Raising a lower bound one operator at a time: two C–N σ bonds and one N–H σ bond of diaziridine

Diaziridine (CH₄N₂, SMILES C1NN1, with its heavy atoms numbered from the left). Bond lengths in Å: C–N2, C–N3 1.43; N2–H6 1.02. We keep 6 electrons in 6 localized RHF/6-31G orbitals, and freeze the other 18. Filled in the mean field: 1 = σ(N2–H6), 2 = σ(C–N2), 3 = σ(C–N3). Empty: 4 = σ*(C–N2), 5 = σ*(C–N3), 6 = σ*(N2–H6).

Let a_p and b_p remove an up and a down electron from orbital p, and E_pq = a_p†a_q + b_p†b_q. Then H = Σ h_pq E_pq + ½ Σ (pq|rs) (E_pq E_rs − δ_qr E_ps) is defined by these rounded integrals, with h_pq = h_qp and (pq|rs) = (qp|rs) = (rs|pq). Any others are set to zero. That can drop small repulsion integrals, apart from their mean field, which we add to h. With that and the rounding, this H is only a model of the active space. Energies are in millihartree.
h11 = −3122, h22 = −3236, h33 = −2880, h44 = −2324, h55 = −2008, h66 = −2020, h12 = −209, h13 = 2, h14 = 89, h16 = −345, h23 = −257, h24 = 178, h25 = −100, h26 = −22, h34 = −87, h35 = −63, h36 = 4, h45 = −4, h46 = 51, h56 = 12
(11|11) = 771, (11|22) = 478, (11|33) = 287, (11|44) = 460, (11|55) = 289, (11|66) = 681, (22|22) = 702, (22|33) = 412, (22|44) = 643, (22|55) = 432, (22|66) = 442, (33|33) = 702, (33|44) = 432, (33|55) = 643, (33|66) = 270, (44|44) = 639, (44|55) = 457, (44|66) = 428, (55|55) = 639, (55|66) = 272, (66|66) = 664
(12|12) = 27, (14|14) = 25, (16|16) = 172, (23|23) = 13, (24|24) = 170, (25|25) = 15, (26|26) = 18, (34|34) = 15, (35|35) = 170, (45|45) = 20, (46|46) = 19
(11|12) = 22, (11|13) = 7, (11|16) = 56, (11|23) = 14, (11|24) = −131, (11|25) = 16, (11|26) = 24, (11|34) = 10, (11|36) = −6, (11|45) = 10, (22|12) = 34, (22|14) = −34, (22|16) = 113, (22|23) = 23, (22|24) = −46, (22|25) = 32, (22|34) = 15, (22|35) = 60, (22|45) = 23, (33|13) = −13, (33|14) = −17, (33|16) = 40, (33|23) = 23, (33|24) = 60, (33|25) = 15, (33|26) = −7, (33|34) = 32, (33|35) = −46, (33|36) = 7, (33|45) = 23, (44|12) = 19, (44|14) = −25, (44|16) = 115, (44|23) = 18, (44|24) = −19, (44|25) = 24, (44|34) = 13, (44|35) = 77, (44|45) = 22, (44|46) = 7, (55|13) = −11, (55|14) = −19, (55|16) = 40, (55|23) = 18, (55|24) = 77, (55|25) = 13, (55|26) = −6, (55|34) = 24, (55|35) = −19, (55|36) = 6, (55|45) = 22, (66|12) = 12, (66|13) = 6, (66|14) = 5, (66|16) = 10, (66|23) = 13, (66|24) = −121, (66|25) = 15, (66|26) = 18, (66|34) = 9, (66|36) = −7, (66|45) = 9, (66|46) = 7
(12|14) = −22, (12|16) = 12, (12|24) = −13, (12|26) = 17, (12|46) = −17, (14|24) = −6, (14|26) = −15, (14|35) = −9, (14|46) = 18, (16|23) = 6, (16|24) = −59, (16|25) = 6, (16|26) = −8, (16|46) = 11, (23|24) = −6, (23|25) = 12, (23|34) = 12, (23|35) = −6, (23|45) = 14, (24|35) = 52, (24|45) = 5, (24|46) = −9, (25|34) = 12, (25|45) = 16, (26|46) = −17, (34|45) = 16, (35|45) = 5

E₀ is the lowest energy of this finite-basis H for 6 electrons with total spin 0. ⟨H⟩ is linear in the moments γ_pq = ⟨E_pq⟩ and Γ(pq|rs) = ⟨E_pq E_rs⟩ − δ_qr γ_ps, the spin-free one- and two-electron reduced density matrices (RDMs). As H is real, we can take the state to be real, with γ_pq = γ_qp and Γ(pq|rs) = Γ(rs|pq) = Γ(qp|sr). Minimizing ⟨H⟩ over all values of the moments that meet a chosen set of necessary conditions is a semidefinite program, and gives a lower bound (the variational 2-RDM method, or bootstrap).

Our operators are the excitations E_pq, the triplet excitations M_pq = √6 b_p†a_q, the singlet pairs S_pq = b_q a_p + b_p a_q, the triplet pairs T_pq = √6 a_q a_p, the hole pairs S† and T†, and c_p = √2 a_p and c†. The square roots only clear fractions. Averaging a state over all directions of its spin leaves γ and Γ unchanged, so we always do so, for trial states too. Then γ and Γ determine the averages of our operators' products. Normal ordering gives
⟨E_pq†E_rs⟩ = δ_pr γ_qs + Γ(qp|rs)
⟨M_pq†M_rs⟩ = 3δ_pr γ_qs − Γ(qp|rs) − 2Γ(qs|rp)
⟨S_pq†S_rs⟩ = Γ(pr|qs) + Γ(ps|qr)
⟨T_pq†T_rs⟩ = Γ(pr|qs) − Γ(ps|qr)
For holes, add 2δ_pq w_rs + 2δ_rs w_pq − δ_ps w_rq − δ_rq w_ps to each Γ(pq|rs), where w = δ − γ.

The N-representability conditions that we impose are:
- Sum rules, two for the number of electrons and one for the total spin: Σ γ_pp = 6, Σ_r Γ(pq|rr) = 5γ_pq and Σ_r Γ(pr|rq) = −γ_pq.
- Box bounds: 0 ≤ γ_pp ≤ 2, 0 ≤ Γ(pp|qq) ≤ 4, and any other γ is within ±1 and Γ within ±2.
- ⟨A†A⟩ ≥ 0 for each single operator A above.
- The square O†O has ⟨O†O⟩ ≥ 0 for every real combination O of the operators in a chosen basis, so that their moment matrix ⟨A†B⟩ is positive semidefinite. It has a block for each type of operator, and the constant 1 counts as type E. Complete blocks give the P (S, T), Q (S†, T†) and G (E, M) conditions.

This H is small enough to diagonalize, so we do that first. To make a trial state, we take the main kets of the exact lowest state, and optimize and round their amplitudes. This trial state, which we don't normalize, gives an upper bound. In its kets, pq creates the singlet pair a_p†b_q† + a_q†b_p†, and pp creates a_p†b_p†.
ψ = 500|11 22 33⟩ − 48|11 22 55⟩ − 48|11 33 44⟩ − 44|22 33 66⟩ + 7|16 24 33⟩ − 6|11 23 44⟩ + 6|11 23 45⟩ − 6|11 23 55⟩ − 6|11 24 35⟩ + 5|11 44 55⟩ − 5|12 33 44⟩ − 5|12 33 46⟩ − 5|12 33 66⟩ − 5|22 33 44⟩ + 5|33 44 66⟩ − 4|11 22 44⟩ + 4|11 22 45⟩ + 4|11 33 45⟩ − 4|11 33 55⟩ − 4|11 33 66⟩ + 4|22 55 66⟩ + 2|14 22 35⟩ − 2|16 25 33⟩ − |16 24 55⟩
Its energy is U ≈ −11730.493, and its correlation energy, counted from its first ket, is 57. The orbitals hold 1.98, 1.98, 1.98, 0.02, 0.02 and 0.02 electrons. By the gap we mean U minus the lower bound, and by a gain or loss a rise or fall of the lower bound. We also solve with complete blocks beforehand, and use that bound and E₀ to judge our progress and decide when to stop.

We start with the operators that act only within orbitals {1, 3, 5, 6} or {2, 4}:
Complete blocks: c, c†
Block E: all but E12, E14, E21, E23, E25, E26, E32, E34, E41, E43, E45, E46, E52, E54, E62 and E64
Block M: all but M12, M14, M21, M23, M25, M26, M32, M34, M41, M43, M45, M46, M52, M54, M62 and M64
Block S: all but S12, S14, S23, S25, S26, S34, S45 and S46
Block S†: all but S12†, S14†, S23†, S25†, S26†, S34†, S45† and S46†
Block T: T13, T15, T16, T24, T35, T36, T56
Block T†: T13†, T15†, T16†, T24†, T35†, T36†, T56†
The bound is then −13827.

At each step we look for single operators or small groups that would rule out the current minimizer, and shortlist them, mainly by cheap estimates that use ψ. We try each candidate by solving again, and keep the one that raises the bound most per operator. Those that we show or work through are picked afterwards: the winner, and a sample that favours large gains and violations. Choices are made before rounding, and ties or very near ties are broken arbitrarily. Gains, losses and computed bounds follow from the rounded gaps, so a very small gain or loss shows as zero. Moments, matrix entries, weights and other diagnostics are each rounded from unrounded values, so they can disagree in the last digits, or show as zero when small. Numbers are computed in floating point unless they are called proved. Proved bounds are rounded outwards, and the windows between them come from the printed numbers, as do percentages. By the minimizer we mean the optimal moments, taken near their analytic centre if they aren't unique.

The dual solution is a certificate: it writes ⟨H⟩ as the bound plus nonnegative terms, such as weighted squares. A term's slack is its value in ψ, so the slacks add up to the gap and show where the bound, or ψ, falls short. In a tight certificate, an operator's square can therefore have a large weight only if the operator nearly annihilates ψ. A certificate's split into squares isn't unique, so squares that we quote in different places can come from different splits.

Step 1. The gap is 2097. We try 29 candidates, and show 10.
(a) The minimizer has Γ(11|12) = −2 (0.00 in ψ; coefficient 44 in ⟨H⟩, counting every term with this moment) and Γ(11|26) = −2 (0.00 in ψ; coefficient 48 in ⟨H⟩). For A = M12, B = M11 and C = M16,
⟨A†A⟩ = 3γ22 − 2Γ(11|22) − Γ(12|21) = 0.08
⟨A†B⟩ = 3γ12 − 3Γ(11|12) = 6.06, ⟨B†B⟩ = 3γ11 − 3Γ(11|11) = 0.00
⟨A†C⟩ = 3γ26 − 2Γ(11|26) − Γ(12|61) = 6.58, ⟨B†C⟩ = 3γ16 − 3Γ(11|16) = 0.01, ⟨C†C⟩ = 3γ66 − 2Γ(11|66) − Γ(16|61) = 0.08
So O = A − 0.7B − 0.7C has ⟨O†O⟩ = −18, against 0.1 in ψ.
Adding M12 would constrain Γ(11|26), Γ(12|55), Γ(12|33), Γ(14|22) and 12 more, whose box-bound terms have slack 96 + 76 + 76 + 62 + 420 = 730. It gains 515.
(b) The minimizer has Γ(12|42) = 2 (0.00 in ψ; coefficient −26 in ⟨H⟩), Γ(12|66) = 2 (0.00 in ψ; coefficient 24 in ⟨H⟩), γ22 = 1.95, γ44 = 0.05, γ66 = 0.03, Γ(12|21) = −1.92, Γ(24|42) = 0.00, Γ(24|66) = 0.00 and Γ(66|66) = 0.03. For O = E12 − 0.7 E24 − 0.7 E66,
⟨O†O⟩ = [γ22 + Γ(12|21)] + 0.49[γ44 + Γ(24|42)] + 0.49[γ66 + Γ(66|66)] − 1.4Γ(12|42) − 1.4Γ(12|66) + 0.98Γ(24|66) = 0.03 + 0.02 + 0.03 − 2.80 − 2.80 + 0.00 = −5.52, against 0.04 in ψ.
Adding E12 would constrain Γ(12|55), Γ(12|33), Γ(12|22), Γ(12|24) and 5 more, whose box-bound terms have slack 76 + 76 + 60 + 52 + 188 = 452. It gains 440.
(c) The minimizer has Γ(14|35) = 2 (0.02 in ψ; coefficient −18 in ⟨H⟩), γ11 = 1.97, γ55 = 0.04, Γ(14|41) = −0.05 and Γ(35|53) = 0.00. For O = E35 − 0.6 E41,
⟨O†O⟩ = [γ55 + Γ(35|53)] + 0.36[γ11 + Γ(14|41)] − 1.2Γ(14|35) = 0.04 + 0.69 − 2.40 = −1.67, against 0.71 in ψ.
Adding E41 would constrain Γ(14|66), Γ(11|14), Γ(14|22), Γ(14|53) and 6 more, whose box-bound terms have slack 94 + 74 + 62 + 36 + 118 = 384. It gains 344.
Gains from other candidates: E21 → 440; E26 → 283; M21 → 498; M64 → 269; S12 → 310; S12† → 383; S26† → 207.
We keep M12, which moves an electron from σ(C–N2) to σ(N2–H6) and flips its spin. Since M12 puts an electron into the nearly full σ(N2–H6), it nearly annihilates ψ, and its square averages to only 0.047 there. The new certificate has M12 in the square of M12 − 0.15 M16 − 0.13 M22 + 0.11 M42 + …, with weight 77, and its cross terms with M12 supply 60 of the coefficient 68 of Γ(12|22) in ⟨H⟩.

Step 2. The gap is 1582. We try 28 candidates, and show 8.
Slack in each block or other part of the certificate, leaving out any that rounds to zero: box bounds 1527, single operators 1, E 8, M 21, S 2, S† 4, c 7, c† 12.
Terms with most slack, taking at most one from each block: 44(2 + Γ(14|66)) has 88; 36(2 + Γ(26|66)) has 72; 35(2 + Γ(22|25)) has 70.
(a) The minimizer has Γ(12|51) = 1.83 (0.00 in ψ; coefficient 0 in ⟨H⟩), γ22 = 1.94, γ25 = 0.17, γ55 = 0.04, Γ(12|21) = −1.89 and Γ(15|51) = −0.04. For O = E12 − E15,
⟨O†O⟩ = [γ22 + Γ(12|21)] + [γ55 + Γ(15|51)] − 2[γ25 + Γ(12|51)] = 0.05 + 0.00 − 4.00 = −3.95, against 0.02 in ψ.
Adding E12 would constrain Γ(12|55), Γ(12|33), Γ(12|44), Γ(12|24) and 3 more, whose box-bound terms have slack 64 + 64 + 24 + 18 + 32 = 202. It gains 208.
(b) The minimizer has Γ(14|44) = 2 (0.00 in ψ; coefficient −50 in ⟨H⟩), Γ(16|46) = −2 (0.00 in ψ; coefficient 22 in ⟨H⟩), Γ(11|44) = 0.12, Γ(14|41) = −0.06, Γ(44|44) = 0.06, Γ(46|46) = 0.04 and Γ(66|66) = 0.05. For O = S14 − 0.7 S44 + 0.7 S66,
⟨O†O⟩ = [Γ(11|44) + Γ(14|41)] + 0.98Γ(44|44) + 0.98Γ(66|66) − 2.8Γ(14|44) + 2.8Γ(16|46) − 1.96Γ(46|46) = 0.06 + 0.06 + 0.05 − 5.60 − 5.60 − 0.08 = −11.11, against less than 0.1 in ψ.
Adding S14 would constrain Γ(11|14), Γ(11|45), Γ(16|46), Γ(14|44) and 2 more, whose box-bound terms have slack 68 + 48 + 44 + 32 + 44 = 236. It gains 218.
(c) The minimizer has Γ(14|53) = 2 (0.00 in ψ; coefficient −18 in ⟨H⟩), Γ(14|55) = 2 (0.00 in ψ; coefficient −38 in ⟨H⟩), γ44 = 0.06, Γ(35|53) = 0.00, Γ(35|55) = 0.00 and Γ(55|55) = 0.04. For O = E14 − 0.7 E35 − 0.7 E55,
⟨O†O⟩ = [γ44 + Γ(14|41)] + 0.49[γ55 + Γ(35|53)] + 0.49[γ55 + Γ(55|55)] − 1.4Γ(14|53) − 1.4Γ(14|55) + 0.98Γ(35|55) = 0.00 + 0.02 + 0.04 − 2.80 − 2.80 + 0.00 = −5.54, against 0.03 in ψ.
Adding E14 would constrain Γ(14|66), Γ(11|14), Γ(14|53), Γ(14|35) and 3 more, whose box-bound terms have slack 88 + 68 + 36 + 36 + 64 = 292. It gains 375.
Gains from other candidates: E46 → 206; M14 → 319; M23 → 185; M32 → 187; S14† → 229.
We keep E14, which moves an electron from σ*(C–N2) to σ(N2–H6). Since E14 puts an electron into the nearly full σ(N2–H6), it nearly annihilates ψ, and its square averages to only 0.0007 there. The new certificate has E14 in the square of E14 − 0.31 E24 − 0.18 E44 + 0.53 + …, with weight 141, and its cross terms with E14 supply all of the coefficient −50 of Γ(14|44) in ⟨H⟩.

Step 3. The gap is 1207. We try 26 candidates, and show 12.
(a) The minimizer has Γ(22|23) = −2 (0.00 in ψ; coefficient 46 in ⟨H⟩), Γ(23|33) = −2 (0.00 in ψ; coefficient 46 in ⟨H⟩), γ22 = 1.92, γ23 = 0.04, γ33 = 1.96, Γ(22|22) = 1.92, Γ(22|33) = 3.78, Γ(23|32) = −1.89 and Γ(33|33) = 1.96. For O = M32 − 0.7 M22 − 0.7 M33,
⟨O†O⟩ = [3γ22 − 2Γ(22|33) − Γ(23|32)] + 0.49[3γ22 − 3Γ(22|22)] + 0.49[3γ33 − 3Γ(33|33)] + 4.2Γ(22|23) − 1.4[3γ23 − 3Γ(23|33)] − 0.98[Γ(22|33) + 2Γ(23|32)] = 0.09 + 0.00 + 0.00 − 8.40 − 8.57 + 0.00 = −16.88, against 0.1 in ψ.
Adding M32 would constrain Γ(26|33), Γ(16|23), Γ(23|24), Γ(23|42) and 7 more, whose box-bound terms have slack 28 + 24 + 24 + 24 + 126 = 226. It gains 129.
(b) The minimizer has Γ(26|66) = −2 (0.00 in ψ; coefficient 36 in ⟨H⟩), γ66 = 0.07, Γ(22|66) = 0.12, Γ(26|62) = −0.06 and Γ(66|66) = 0.07. For O = M26 − M66,
⟨O†O⟩ = [3γ66 − 2Γ(22|66) − Γ(26|62)] + [3γ66 − 3Γ(66|66)] + 6Γ(26|66) = 0.03 + 0.00 − 12.00 = −11.97, against less than 0.1 in ψ.
Adding M26 would constrain Γ(26|66), Γ(12|66), Γ(24|46), Γ(16|26) and 6 more, whose box-bound terms have slack 72 + 64 + 36 + 32 + 122 = 326. It gains 261.
(c) The minimizer has Γ(23|66) = 2 (0.00 in ψ; coefficient 26 in ⟨H⟩), Γ(26|63) = 1.99 (0.00 in ψ; coefficient 0 in ⟨H⟩), Γ(33|66) = 0.12 and Γ(36|63) = −0.06. For O = S26 − S36,
⟨O†O⟩ = [Γ(22|66) + Γ(26|62)] + [Γ(33|66) + Γ(36|63)] − 2[Γ(23|66) + Γ(26|63)] = 0.06 + 0.06 − 7.98 = −7.86, against 0.03 in ψ.
Adding S26 would constrain Γ(26|66), Γ(12|66), Γ(24|64), Γ(23|66) and 3 more, whose box-bound terms have slack 72 + 64 + 36 + 20 + 26 = 218. It gains 218.
Gains from other candidates: E23 → 204; E32 → 202; E46 → 207; E64 → 213; M23 → 127; M46 → 219; M54 → 197; M64 → 185; S25† → 128.
We keep M26, which moves an electron from σ*(N2–H6) to σ(C–N2) and flips its spin.

In tables, O combines the new operators, and perhaps some already in the basis, so that its square has a negative average at the minimizer.

Step 4. The gap is 946. We try 25 candidates, and show 8.
Slack by part: box bounds 870, E 18, M 34, S 3, S† 4, c 8, c† 9.
Terms with most slack: 34(2 + Γ(33|34)) has 68; 26(2 − Γ(45|66)) has 52; 24(2 − Γ(25|55)) has 49.
The off-diagonal moments that lower the minimizer's energy most, relative to ψ, are Γ(22|25) = −2 (0.00 in ψ; coefficient 64 in ⟨H⟩), Γ(33|34) = −2 (0.00 in ψ; coefficient 64 in ⟨H⟩), Γ(25|44) = −2 (0.00 in ψ; coefficient 48 in ⟨H⟩) and Γ(34|55) = −2 (0.00 in ψ; coefficient 48 in ⟨H⟩).
add | O | ⟨O†O⟩ | in ψ | gain
E34 | E34 − 0.7 E24 + 0.7 E55 | −5.5 | 0.04 | 172
E64 | E64 + 0.7 E16 + 0.7 E66 | −5.5 | 0.05 | 221
M23 | M23 − 0.7 M22 + 0.7 M55 | −17 | 0.1 | 160
M46 | M46 − M66 | −12 | 0.1 | 252
M64 | M44 − M64 | −12 | 0.1 | 230
S25 | S25 − S35 | −8.0 | 0.02 | 135
S25† | S25† − S33† | −7.9 | 0.06 | 134
S34† | S33† + S34† | −8.7 | 0.06 | 146
We keep M46, which moves an electron from σ*(N2–H6) to σ*(C–N2) and flips its spin.

Step 5. The gap is 694. We try 24 candidates, and show 12.
Terms with most slack: 28(2 − Γ(25|55)) has 56; 28(2 + Γ(33|34)) has 56.
(a) The minimizer has Γ(22|23) = −1.97 (0.00 in ψ; coefficient 46 in ⟨H⟩) and Γ(25|53) = 2 (0.00 in ψ; coefficient 0 in ⟨H⟩). For A = M23, B = M22 and C = M55,
⟨A†A⟩ = 3γ33 − 2Γ(22|33) − Γ(23|32) = 0.23
⟨A†B⟩ = 3γ23 − 3Γ(22|23) = 6.01, ⟨B†B⟩ = 3γ22 − 3Γ(22|22) = 0.00
⟨A†C⟩ = −Γ(23|55) − 2Γ(25|53) = −6, ⟨B†C⟩ = −Γ(22|55) − 2Γ(25|52) = 0, ⟨C†C⟩ = 3γ55 − 3Γ(55|55) = 0.00
So O = A − 0.7B + 0.7C has ⟨O†O⟩ = −17, against 0.1 in ψ.
Adding M23 would constrain Γ(23|35), Γ(23|42), Γ(25|33), Γ(23|24) and 9 more, whose box-bound terms have slack 39 + 36 + 34 + 24 + 94 = 227. It gains 170.
(b) The minimizer has Γ(33|34) = −2 (0.00 in ψ; coefficient 64 in ⟨H⟩), γ33 = 1.96, γ34 = 0.21, γ44 = 0.09, Γ(33|33) = 1.96, Γ(33|44) = 0.17 and Γ(34|43) = −0.08. For O = S33† + S34†,
⟨O†O⟩ = [4 − 4γ33 + 2Γ(33|33)] + [2 − γ33 − γ44 + Γ(33|44) + Γ(34|43)] + 2[2Γ(33|34) − 2γ34] = 0.08 + 0.04 − 8.84 = −8.72, against 0.06 in ψ.
Adding S34† would constrain Γ(33|34), Γ(23|24), Γ(34|44), Γ(35|45) and 3 more, whose box-bound terms have slack 56 + 24 + 20 + 20 + 24 = 144. It gains 137.
(c) The minimizer has Γ(34|55) = −2 (0.00 in ψ; coefficient 48 in ⟨H⟩), Γ(35|54) = −2 (0.00 in ψ; coefficient 10 in ⟨H⟩), γ55 = 0.04, Γ(33|55) = 0.00, Γ(35|53) = 0.00, Γ(44|55) = 0.00 and Γ(45|54) = 0.00. For O = M35 − M45,
⟨O†O⟩ = [3γ55 − 2Γ(33|55) − Γ(35|53)] + [3γ55 − 2Γ(44|55) − Γ(45|54)] + 2[2Γ(34|55) + Γ(35|54)] = 0.12 + 0.12 − 12.00 = −11.76, against 0.1 in ψ.
Adding M45 would constrain Γ(11|45), Γ(34|55), Γ(46|65), Γ(24|54) and 6 more, whose box-bound terms have slack 48 + 36 + 26 + 20 + 44 = 174. It gains 213.
Gains from other candidates: E23 → 192; E34 → 147; E43 → 134; E46 → 35; M14 → 104; M25 → 183; M32 → 177; M34 → 178; S25 → 137.
We keep M45, which moves an electron from σ*(C–N3) to σ*(C–N2) and flips its spin. The new certificate has M45 in the square of M45 + 0.65 M11 − 0.44 M12 − 0.17 M42 + …, with weight 27, and its cross terms with M45 supply 18 of the coefficient 48 of Γ(25|44) in ⟨H⟩.

Step 6. The gap is 481. We try 24 candidates, and show 12.
Slack by part: box bounds 378, E 22, M 52, S 3, S† 6, T† 1, c 8, c† 11.
Terms with most slack: 35(2 + Γ(22|25)) has 70; 33(2 + Γ(33|34)) has 66; the square of M12 − 0.63 M44 − 0.58 M11 − 0.53 M22 + … with weight 48 has 32.
(a) The minimizer has Γ(33|34) = −2 (0.00 in ψ; coefficient 64 in ⟨H⟩), γ33 = 1.96, γ34 = 0.22, γ44 = 0.10, Γ(33|33) = 1.95, Γ(33|44) = 0.19 and Γ(34|43) = −0.09. For O = M33 − M34,
⟨O†O⟩ = [3γ33 − 3Γ(33|33)] + [3γ44 − 2Γ(33|44) − Γ(34|43)] − 2[3γ34 − 3Γ(33|34)] = 0.03 + 0.01 − 13.32 = −13.28, against less than 0.1 in ψ.
Adding M34 would constrain Γ(33|34), Γ(23|42), Γ(11|34), Γ(24|43) and 3 more, whose box-bound terms have slack 66 + 26 + 20 + 12 + 28 = 152. It gains 170.
(b) The minimizer has Γ(23|42) = 2 (0.00 in ψ; coefficient −12 in ⟨H⟩) and Γ(22|34) = −1.84 (0.00 in ψ; coefficient 30 in ⟨H⟩). For A = T23† and B = T24†,
⟨A†A⟩ = 6 − 3γ22 − 3γ33 + Γ(22|33) − Γ(23|32) = 0.01
⟨A†B⟩ = −3γ34 + Γ(22|34) − Γ(23|42) = −4.50, ⟨B†B⟩ = 6 − 3γ22 − 3γ44 + Γ(22|44) − Γ(24|42) = 0.01
So O = A + B has ⟨O†O⟩ = −9.0, against 0.01 in ψ.
Adding T23† would constrain Γ(23|42), Γ(23|35) and Γ(26|33), whose box-bound terms have slack 26 + 22 + 4 = 52. It gains 37.
Gains from other candidates: E32 → 166; E34 → 165; M21 → 46; M23 → 118; M25 → 143; M32 → 118; M41 → 45; S25 → 116; S34 → 127; S34† → 149.
We keep M34, which moves an electron from σ*(C–N2) to σ(C–N3) and flips its spin.

Step 7. The gap is 311. We try 25 candidates, and show 9.
Slack by part: box bounds 234, E 17, M 37, S 2, S† 7, c 3, c† 11.
Terms with most slack: 35(2 + Γ(22|25)) has 70; 12(2 − Γ(23|24)) has 24.
(a) The minimizer has Γ(22|25) = −2 (0.00 in ψ; coefficient 64 in ⟨H⟩), γ22 = 1.92, γ25 = 0.06, γ55 = 0.05, Γ(22|22) = 1.92, Γ(22|55) = 0.10 and Γ(25|52) = −0.05. For O = M22 − M25,
⟨O†O⟩ = [3γ22 − 3Γ(22|22)] + [3γ55 − 2Γ(22|55) − Γ(25|52)] − 2[3γ25 − 3Γ(22|25)] = 0.00 + 0.00 − 12.36 = −12.36, against less than 0.1 in ψ.
Adding M25 would constrain Γ(22|25), Γ(23|35), Γ(25|53), Γ(12|56) and 5 more, whose box-bound terms have slack 70 + 22 + 12 + 12 + 32 = 148. It gains 144.
(b) The minimizer has Γ(23|35) = 2 (0.00 in ψ; coefficient −12 in ⟨H⟩), Γ(23|32) = −1.87 and Γ(35|53) = 0.00. For O = E32 − E35,
⟨O†O⟩ = [γ22 + Γ(23|32)] + [γ55 + Γ(35|53)] − 2[γ25 + Γ(23|35)] = 0.05 + 0.05 − 4.12 = −4.02, against 0.04 in ψ.
Adding E32 would constrain Γ(23|24), Γ(23|53), Γ(23|35) and Γ(23|55), whose box-bound terms have slack 24 + 24 + 22 + 8 = 78. It gains 130.
(c) The minimizer has Γ(25|53) = 2 (0.00 in ψ; coefficient 0 in ⟨H⟩), Γ(23|55) = 2 (0.01 in ψ; coefficient 36 in ⟨H⟩), Γ(22|33) = 3.75 and Γ(55|55) = 0.05. For O = M32 + M55,
⟨O†O⟩ = [3γ22 − 2Γ(22|33) − Γ(23|32)] + [3γ55 − 3Γ(55|55)] − 2[Γ(23|55) + 2Γ(25|53)] = 0.13 + 0.00 − 12.00 = −11.87, against 0.1 in ψ.
Adding M32 would constrain Γ(23|24), Γ(23|53), Γ(23|35), Γ(25|53) and 6 more, whose box-bound terms have slack 24 + 24 + 22 + 12 + 46 = 128. It gains 105.
Gains from other candidates: E23 → 127; M23 → 102; M52 → 122; S25 → 119; S23† → 44; S25† → 118.
We keep M25, which moves an electron from σ*(C–N3) to σ(C–N2) and flips its spin.

Step 8. The gap is 166.8. We try 24 candidates.
Terms with most slack: 12(2 − Γ(23|24)) has 24; 12(2 − Γ(23|53)) has 24; the square of M46 − 0.49 M16 + 0.46 M12 − 0.25 M22 + … with weight 42 has 14.
Off the diagonal, the energy is lowered most by Γ(16|16) = −0.38 (−0.17 in ψ; coefficient 172 in ⟨H⟩), Γ(23|55) = −0.97 (0.01 in ψ; coefficient 36 in ⟨H⟩), Γ(23|44) = −0.97 (0.01 in ψ; coefficient 36 in ⟨H⟩) and γ12 = 0.07 (0.00 in ψ; coefficient −418 in ⟨H⟩).
As a check, we then solve for each operator not yet in block E, with these gains: E12 → 36.8; E21 → 37.6; E23 → 96.4; E25 → 12.4; E26 → 39.0; E32 → 104.1; E34 → 10.4; E41 → 1.6; E43 → 5.9; E45 → 6.9; E46 → 9.7; E52 → 7.9; E54 → 6.8; E62 → 28.3; E64 → 20.4.
And for each not yet in block M: M14 → 9.7; M21 → 23.1; M23 → 95.3; M32 → 101.7; M41 → 5.8; M43 → 0.8; M52 → 1.6; M54 → 8.8; M62 → 2.9; M64 → 22.0.
And for each not yet in block S: S12 → 15.3; S14 → 5.6; S23 → 0.5; S25 → 34.6; S26 → 19.2; S34 → 33.1; S45 → 5.8; S46 → 17.6.
And for each not yet in block S†: S12† → 35.7; S14† → 10.2; S23† → 14.7; S25† → 31.5; S26† → 26.6; S34† → 32.2; S45† → 0.2; S46† → 3.4.
The best of these is also the best of our candidates. We keep E32, which moves an electron from σ(C–N2) to σ(C–N3). The new certificate has E32 in the square of E32 + 0.45 E31 − 0.1 E24 − 0.72 + …, with weight 62, and its cross terms with E32 supply all of the coefficient −12 of Γ(23|24) in ⟨H⟩.

Step 9. The gap is 62.7. We try 26 candidates.
Off the diagonal, the energy is lowered most by Γ(16|16) = −0.33 (−0.17 in ψ; coefficient 172 in ⟨H⟩), γ12 = 0.06 (0.00 in ψ; coefficient −418 in ⟨H⟩), γ23 = 0.05 (0.01 in ψ; coefficient −514 in ⟨H⟩) and Γ(35|35) = −0.30 (−0.19 in ψ; coefficient 170 in ⟨H⟩).
As a check, we then solve for each operator not yet in block E, with these gains: E12 → 14.2; E21 → 14.6; E23 → 9.9; E25 → 5.5; E26 → 6.4; E34 → 3.3; E41 → 1.5; E43 → 0.3; E45 → 6.0; E46 → 8.9; E52 → 3.6; E54 → 8.1; E62 → 3.5; E64 → 10.2.
And for each not yet in block M: M14 → 11.5; M21 → 17.1; M23 → 6.8; M32 → 5.6; M41 → 6.5; M43 → 0.7; M52 → 1.2; M54 → 9.4; M62 → 1.6; M64 → 12.4.
And for each not yet in block S: S12 → 3.6; S14 → 5.4; S23 → 0.0; S25 → 3.4; S26 → 1.8; S34 → 3.9; S45 → 5.0; S46 → 7.0.
And for each not yet in block S†: S12† → 13.2; S14† → 7.0; S23† → 2.2; S25† → 3.1; S26† → 5.5; S34† → 3.7; S45† → 0.0; S46† → 0.7.
The best of these is also the best of our candidates. We keep M21, which moves an electron from σ(N2–H6) to σ(C–N2) and flips its spin. The new certificate has M21 in the square of M22 − 0.89 M21 − 0.61 M24 + 0.39 M44 + …, with weight 29, and its cross terms with M21 supply −156 of the coefficient −418 of γ12 in ⟨H⟩.

If a square averages to −v at the minimizer, forcing it up to zero should raise the bound by about kv²/2, where k is its stiffness. A new operator often gains more than that, since it allows other squares too. One extra solve gives the stiffness of every square: 1/k = gᵀ(∇²Φ)⁻¹g, where g is the gradient of that average with respect to the independent moments, and Φ = −μ Σ log det is the interior-point solver's barrier, summed over the blocks and scalar inequalities, at the central path's point with μ = gap/200. These estimates can be a poor guide, so we leave them out at steps where box bounds account for much of the gap.

Step 10. The gap is 45.6. We try 24 candidates, and show 8.
(a) The minimizer has Γ(16|46) = −0.21 (0.00 in ψ; coefficient 22 in ⟨H⟩), γ44 = 0.06, γ66 = 0.05, Γ(11|66) = 0.01, Γ(16|61) = 0.00, Γ(44|66) = 0.03 and Γ(46|64) = −0.02. For O = M16 − M64,
⟨O†O⟩ = [3γ66 − 2Γ(11|66) − Γ(16|61)] + [3γ44 − 2Γ(44|66) − Γ(46|64)] + 6Γ(16|46) = 0.13 + 0.14 − 1.26 = −0.99, against 0.11 in ψ.
Adding M64 would give the enlarged matrix the lowest eigenvalue −0.61, whose eigenvector's square has stiffness 39, which suggests a gain of 7.3. It gains 9.1.
(b) The minimizer has Γ(23|53) = 0.19 (0.00 in ψ; coefficient −12 in ⟨H⟩), γ33 = 1.95, γ55 = 0.05, Γ(23|32) = −1.90 and Γ(35|53) = 0.00. For O = E23 − E35,
⟨O†O⟩ = [γ33 + Γ(23|32)] + [γ55 + Γ(35|53)] − 2Γ(23|53) = 0.05 + 0.05 − 0.38 = −0.28, against 0.046 in ψ.
Adding E23 would give eigenvalue −0.24 and stiffness 150, so we expect 4.3. It gains 12.5.
(c) The minimizer has Γ(22|33) = 3.80 and Γ(33|55) = 0.00. For O = M23 + M35,
⟨O†O⟩ = [3γ33 − 2Γ(22|33) − Γ(23|32)] + [3γ55 − 2Γ(33|55) − Γ(35|53)] − 6Γ(23|53) = 0.15 + 0.15 − 1.14 = −0.84, against 0.12 in ψ.
Adding M23 would give eigenvalue −0.72 and stiffness 14, so we expect 3.6. It gains 6.8.
Gains from other candidates: E12 → 2.1; M54 → 8.6; S45 → 4.6; S34† → 4.1; T45 → 3.0.
We keep E23, which moves an electron from σ(C–N3) to σ(C–N2). The new certificate has E23 in the square of E33 + 0.84 E55 + 0.45 E23 − 0.27 E22 − 1.46 + …, with weight 241, and its cross terms with E23 supply −377 of the coefficient −514 of γ23 in ⟨H⟩.

Step 11. The gap is 33.1. We try 24 candidates, and show 7.
Terms with most slack: the square of M46 − 0.74 M24 − 0.4 M25 − 0.38 M26 + … with weight 27 has 7; the square of E24 − 0.77 E16 + 0.6 E35 − 0.98 + … with weight 167 has 4.3.
(a) The minimizer has Γ(16|46) = −0.21 (0.00 in ψ; coefficient 22 in ⟨H⟩), γ44 = 0.05, γ66 = 0.04, Γ(11|66) = 0.00, Γ(16|61) = 0.00, Γ(44|66) = 0.03 and Γ(46|64) = −0.02. For O = M16 − M64,
⟨O†O⟩ = [3γ66 − 2Γ(11|66) − Γ(16|61)] + [3γ44 − 2Γ(44|66) − Γ(46|64)] + 6Γ(16|46) = 0.12 + 0.11 − 1.26 = −1.03, against 0.11 in ψ.
Adding M64 would give eigenvalue −0.59 and stiffness 38, so we expect 6.6. It gains 8.5.
(b) The minimizer has Γ(16|64) = −0.11 (0.00 in ψ; coefficient 22 in ⟨H⟩), γ11 = 1.95 and Γ(16|16) = −0.25. For O = E16 + E46 + 0.2 E61,
⟨O†O⟩ = [γ66 + Γ(16|61)] + [γ66 + Γ(46|64)] + 0.04[γ11 + Γ(16|61)] + 2Γ(16|64) + 0.4Γ(16|16) + 0.4Γ(16|46) = 0.04 + 0.02 + 0.08 − 0.22 − 0.10 − 0.08 = −0.26, against 0.046 in ψ.
Adding E46 would give eigenvalue −0.15 and stiffness 310, so we expect 3.5. It gains 6.0.
Gains from other candidates: E21 → 3.3; E64 → 8.0; M54 → 6.7; S14 → 4.2; S14† → 3.2.
We keep M64, which moves an electron from σ*(C–N2) to σ*(N2–H6) and flips its spin.

Step 12. The gap is 24.61. We try 24 candidates, and show 11.
Slack by part: E 7.2, M 15.7, S 0.6, S† 1.0, T† 0.1.
(a) The minimizer has γ14 = 0.034 (0.000 in ψ; coefficient 178 in ⟨H⟩) and Γ(16|25) = −0.36 (−0.02 in ψ; coefficient 12 in ⟨H⟩). For A = T12†, B = T24† and C = T56†,
⟨A†A⟩ = 6 − 3γ11 − 3γ22 + Γ(11|22) − Γ(12|21) = 0.03
⟨A†B⟩ = 3γ14 + Γ(12|24) − Γ(14|22) = 0.08, ⟨B†B⟩ = 6 − 3γ22 − 3γ44 + Γ(22|44) − Γ(24|42) = 0.01
⟨A†C⟩ = Γ(15|26) − Γ(16|25) = 0.68, ⟨B†C⟩ = Γ(25|46) − Γ(26|45) = −0.01, ⟨C†C⟩ = 6 − 3γ55 − 3γ66 + Γ(55|66) − Γ(56|65) = 5.80
So O = A − 0.7B − 0.1C has ⟨O†O⟩ = −0.16, against 0.058 in ψ.
Adding T12† would give eigenvalue −0.12 and stiffness 120, so we expect 0.86. It gains 1.27.
(b) The minimizer has Γ(35|45) = −0.18 (0.00 in ψ; coefficient 10 in ⟨H⟩), γ44 = 0.05, γ55 = 0.04, Γ(33|55) = 0.01, Γ(35|53) = 0.00, Γ(44|55) = 0.00 and Γ(45|54) = 0.00. For O = M35 − M54,
⟨O†O⟩ = [3γ55 − 2Γ(33|55) − Γ(35|53)] + [3γ44 − 2Γ(44|55) − Γ(45|54)] + 6Γ(35|45) = 0.10 + 0.15 − 1.08 = −0.83, against 0.12 in ψ.
Adding M54 would give eigenvalue −0.53 and stiffness 19, so we expect 2.7. It gains 4.35.
(c) The minimizer has Γ(33|44) = 0.08, Γ(34|43) = −0.05 and Γ(55|55) = 0.04. For O = S34 + S55,
⟨O†O⟩ = [Γ(33|44) + Γ(34|43)] + 2Γ(55|55) + 4Γ(35|45) = 0.03 + 0.08 − 0.72 = −0.61, against 0.059 in ψ.
Adding S34 would give eigenvalue −0.33 and stiffness 36, so we expect 2.0. It gains 2.24.
Gains from other candidates: E21 → 2.21; E41 → 1.33; E45 → 3.75; E52 → 2.64; E54 → 3.91; M62 → 1.44; S25 → 0.91; S34† → 1.31.
We keep M54, which moves an electron from σ*(C–N2) to σ*(C–N3) and flips its spin. The new certificate has M54 in the square of M55 + 0.69 M33 + 0.52 M11 + 0.5 M54 − 0.44 M44 + …, with weight 24, and its cross terms with M54 supply 33 of the coefficient 44 of Γ(44|45) in ⟨H⟩.

Step 13. The gap is 20.26. We try 26 candidates, and show 14.
Terms with most slack: the square of M24 + 0.77 M22 + 0.74 M26 + 0.62 M44 + … with weight 31 has 3.4; the square of E24 − 0.69 E16 + 0.64 E35 − 1.7 + … with weight 190 has 2.6; the square of S11† + 0.59 S22† + 0.44 S33† + 0.14 S35† + … with weight 49 has 0.8.
(a) The minimizer has Γ(16|25) = −0.38 (−0.02 in ψ; coefficient 12 in ⟨H⟩), γ22 = 1.96, γ66 = 0.030, Γ(16|61) = 0.001 and Γ(25|52) = −0.03. For O = E16 + 0.2 E52,
⟨O†O⟩ = [γ66 + Γ(16|61)] + 0.04[γ22 + Γ(25|52)] + 0.4Γ(16|25) = 0.031 + 0.077 − 0.152 = −0.044, against 0.091 in ψ.
Adding E52 would give eigenvalue −0.073 and stiffness 440, so we expect 1.2. It gains 2.83.
(b) The minimizer has γ11 = 1.97, γ55 = 0.030 and Γ(25|52) = −0.027. For O = E25 + 0.2 E61,
⟨O†O⟩ = [γ55 + Γ(25|52)] + 0.04[γ11 + Γ(16|61)] + 0.4Γ(16|25) = 0.003 + 0.079 − 0.152 = −0.070, against 0.074 in ψ.
Adding E25 would give eigenvalue −0.10 and stiffness 350, so we expect 1.8. It gains 2.71.
(c) The minimizer has Γ(15|54) = −0.013 (0.000 in ψ; coefficient 0 in ⟨H⟩) and Γ(23|54) = −0.037 (−0.014 in ψ; coefficient 28 in ⟨H⟩). For A = E15, B = E45, C = E23 and D = E44,
⟨A†A⟩ = γ55 + Γ(15|51) = 0.001
⟨A†B⟩ = Γ(15|54) = −0.013, ⟨B†B⟩ = γ55 + Γ(45|54) = 0.035
⟨A†C⟩ = Γ(15|32) = 0.001, ⟨B†C⟩ = Γ(23|54) = −0.037, ⟨C†C⟩ = γ33 + Γ(23|32) = 0.043
⟨A†D⟩ = Γ(15|44) = −0.007, ⟨B†D⟩ = γ45 + Γ(44|45) = −0.031, ⟨C†D⟩ = Γ(23|44) = 0.014, ⟨D†D⟩ = γ44 + Γ(44|44) = 0.08
So O = A + 0.9B + 0.5C + 0.3D has ⟨O†O⟩ = −0.025, against 0.013 in ψ.
Adding E45 would give eigenvalue −0.034 and stiffness 700, so we expect 0.40. It gains 1.04.
Gains from other candidates: E21 → 1.62; E41 → 1.59; E62 → 2.81; M14 → 1.79; M23 → 0.45; M62 → 1.48; S12, S45 and S46 → 2.22; S46 → 0.59; T12 → 1.37; T25 → 0.59; T12† → 1.49.
We keep E52, which moves an electron from σ(C–N2) to σ*(C–N3).

Step 14. The gap is 17.43. We try 27 candidates, and show 7.
Off the diagonal, the energy is lowered most by γ12 = 0.024 (0.004 in ψ; coefficient −418 in ⟨H⟩), Γ(11|26) = −0.15 (0.00 in ψ; coefficient 48 in ⟨H⟩) and Γ(16|24) = 0.13 (0.08 in ψ; coefficient −118 in ⟨H⟩).
add | lowest eigenvector of the enlarged matrix | eigenvalue −v | eigenvector's square in ψ | k | kv²/2 | gain
E41 | 0.7 E35 − 0.6 E14 + 0.3 E16 − 0.08 E41 + … | −0.013 | 0.015 | 11000 | 0.93 | 1.51
E62 | 0.6 E14 + 0.6 E16 − 0.3 E66 − 0.09 E62 + … | −0.017 | 0.019 | 6300 | 0.91 | 2.03
M14 | 0.7 M14 + 0.4 M22 − 0.3 M66 + 0.3 M35 + … | −0.13 | 0.024 | 38 | 0.32 | 1.59
M23 | 0.6 M23 + 0.5 M33 + 0.4 M13 − 0.3 M11 + … | −0.071 | 0.028 | 76 | 0.19 | 0.63
M43 | 0.7 M25 − 0.4 M24 + 0.4 M34 − 0.06 M43 + … | −0.020 | 0.022 | 610 | 0.12 | 0.23
M62 | 0.6 M16 − 0.6 M26 + 0.4 M66 + 0.09 M62 + … | −0.049 | 0.047 | 760 | 0.91 | 1.59
S12, S46 | 0.7 S46 + 0.6 S66 − 0.2 S12 + 0.2 S24 + … | −0.050 | 0.029 | 800 | 1.0 | 3.10
We keep E62, which moves an electron from σ(C–N2) to σ*(N2–H6).

Step 15. The gap is 15.40. We try 28 candidates, and show 9.
add | eigenvector | −v | in ψ | k | kv²/2 | gain
E21 | 0.6 E21 + 0.4 E31 − 0.4 E24 + 0.3 E11 + … | −0.045 | 0.011 | 330 | 0.33 | 2.14
E26 | 0.7 E26 − 0.6 E35 − 0.2 E36 − 0.2 E33 + … | −0.026 | 0.0056 | 310 | 0.10 | 0.52
E41 | 0.7 E35 − 0.6 E14 + 0.2 E24 − 0.08 E41 + … | −0.011 | 0.014 | 16000 | 1.0 | 1.40
M14 | 0.7 M14 + 0.3 M22 + 0.3 M35 − 0.3 M66 + … | −0.10 | 0.021 | 43 | 0.22 | 1.09
M23 | 0.6 M23 + 0.5 M33 + 0.4 M13 − 0.3 M11 + … | −0.085 | 0.028 | 64 | 0.23 | 0.79
M52 | 0.8 M34 + 0.4 M16 + 0.3 M25 − 0.05 M52 + … | −0.014 | 0.015 | 970 | 0.10 | 0.18
S12† | 0.7 S12† + 0.4 S13† + 0.3 S33† + 0.3 S22† + … | −0.044 | 0.0036 | 590 | 0.57 | 1.06
T46 | 0.6 T46 − 0.6 T16 − 0.5 T56 + 0.08 T15 + … | −0.038 | 0.0026 | 420 | 0.30 | 0.47
T12† | 0.7 T12† − 0.6 T24† − 0.5 T13† − 0.1 T15† + … | −0.042 | 0.0030 | 140 | 0.12 | 0.20
We keep E21, which moves an electron from σ(N2–H6) to σ(C–N2). The new certificate has E21 in the square of E33 + 0.97 E55 + 0.21 E24 − 0.15 E21 − 3.74 + …, with weight 374, and its cross terms with E21 supply −23 of the coefficient −26 of Γ(12|24) in ⟨H⟩.

Step 16. The gap is 13.26. We try 27 candidates, and show 8.
Slack by part: single operators 0.1, E 5.3, M 6.5, S 0.5, S† 0.8, T 0.1.
Terms with most slack: the square of E24 − 0.9 E16 + 0.76 E35 − 1.08 + … with weight 124 has 2.0; the square of M24 + 0.43 M22 + 0.38 M35 + 0.31 M44 + … with weight 72 has 1.7.
add | eigenvector | −v | in ψ | k | kv²/2 | gain
E12 | 0.6 E12 + 0.4 E35 + 0.3 E22 − 0.3 E66 + … | −0.016 | 0.0084 | 1600 | 0.20 | 1.83
E41 | 0.7 E35 − 0.5 E14 + 0.3 E16 − 0.08 E41 + … | −0.013 | 0.014 | 14000 | 1.2 | 1.63
E46 | 0.7 E46 − 0.5 E21 + 0.3 E16 + 0.2 E44 + … | −0.033 | 0.0081 | 2200 | 1.2 | 2.18
M23 | 0.6 M33 + 0.6 M23 − 0.3 M44 − 0.2 M22 + … | −0.077 | 0.016 | 39 | 0.12 | 0.38
M52 | 0.8 M34 + 0.4 M25 + 0.3 M16 − 0.05 M52 + … | −0.011 | 0.012 | 980 | 0.06 | 0.12
S14† | 0.6 S11† + 0.6 S14† + 0.4 S24† − 0.2 S15† + … | −0.012 | 0.011 | 2100 | 0.15 | 0.23
T14, T26 | 0.6 T26 − 0.5 T16 − 0.4 T14 + 0.4 T24 + … | −0.047 | 0.016 | 490 | 0.54 | 1.15
T25† | 0.8 T35† + 0.5 T25† + 0.1 T15† − 0.08 T16† + … | −0.037 | 0.011 | 96 | 0.07 | 0.04
We keep E46, which moves an electron from σ*(N2–H6) to σ*(C–N2). The new certificate has E46 in the square of E46 − 0.79 E21 + 0.32 E44 − 0.55 + …, with weight 77.

With 16 operators added, the bound is −11741.57 and the gap is 11.08. We stop here to keep the program small.

To judge what completing one block would gain, we can add up kv²/2 over the negative eigenvectors that it would have at the last minimizer:
block | lowest eigenvalue | Σ kv²/2 | gain
E | −0.044 | 1.1 | 6.90
M | −0.066 | 0.46 | 2.20
S | −0.033 | 0.44 | 2.17
S† | −0.029 | 0.38 | 2.05
T | −0.034 | 0.37 | 1.84
T† | −0.039 | 0.20 | 0.70
Completing every block, which gives all of P, Q and G, would leave a gap of 3.01. Adding the T1 and T2 conditions as well, ⟨O†O + OO†⟩ ≥ 0 for every cubic O, would leave 0.430.

To see which of the first 15 choices still matter, we take each out of the final basis in turn:
operators | gain when added | loss if removed now
M12 | 515 | 3.27
E14 | 375 | 167.6
M26 | 261 | 4.97
M46 | 252 | 0.38
M45 | 213 | 4.45
M34 | 170 | 97.2
M25 | 144 | 8.87
E32 | 104.1 | 8.29
M21 | 17.1 | 4.33
E23 | 12.5 | 8.76
M64 | 8.5 | 1.33
M54 | 4.35 | 4.15
E52 | 2.83 | 1.73
E62 | 2.03 | 1.53
E21 | 2.14 | 3.75

The sum-of-squares certificate for the conditions that we chose, rounded to rational numbers and verified in exact arithmetic, proves E₀ ≥ −11741.58. These are some of its main squares:
weight | operator | slack
661 | E33 + 0.96 E55 + 0.42 E44 − 2.81 + … | 0.6
428 | E35 + 0.13 E44 + 0.11 E53 − 0.21 + … | 0.6
392 | E16 − 0.27 E24 + 0.26 E44 − 0.49 + … | 0.7
274 | E24 + 0.26 E22 + 0.25 E44 − 0.53 + … | 0.8
210 | E22 + 0.98 E44 + 0.35 E32 − 2 + … | 0.6
83 | M24 − 0.27 M55 − 0.26 M33 − 0.22 M16 + … | 0.9
The sum E33 + E55 counts the electrons in σ(C–N3) and σ*(C–N3) together, and that number fluctuates much less than its parts: its variance is 0.0014 in ψ, against 0.039 for E33 alone.
To see why E35 and E53 go together, note that E35|11 22 55⟩ = E53|11 22 33⟩. These kets have amplitudes −48 and 500 in ψ, so they cancel in E35 + 0.096 E53. Its square averages to 0.0031 in ψ, against 0.021 for E35 alone.
The sum E22 + E44 counts the electrons in σ(C–N2) and σ*(C–N2) together, and that number fluctuates much less than its parts: its variance is 0.0025 in ψ, against 0.041 for E22 alone.

With the trial state, we have proved −11741.58 ≤ E₀ ≤ −11730.49, a window of 11.09, or 19% of ψ's correlation energy. Our earlier diagonalization gave E₀ ≈ −11730.88, so the lower bound is off by 10.70 and the upper by 0.39.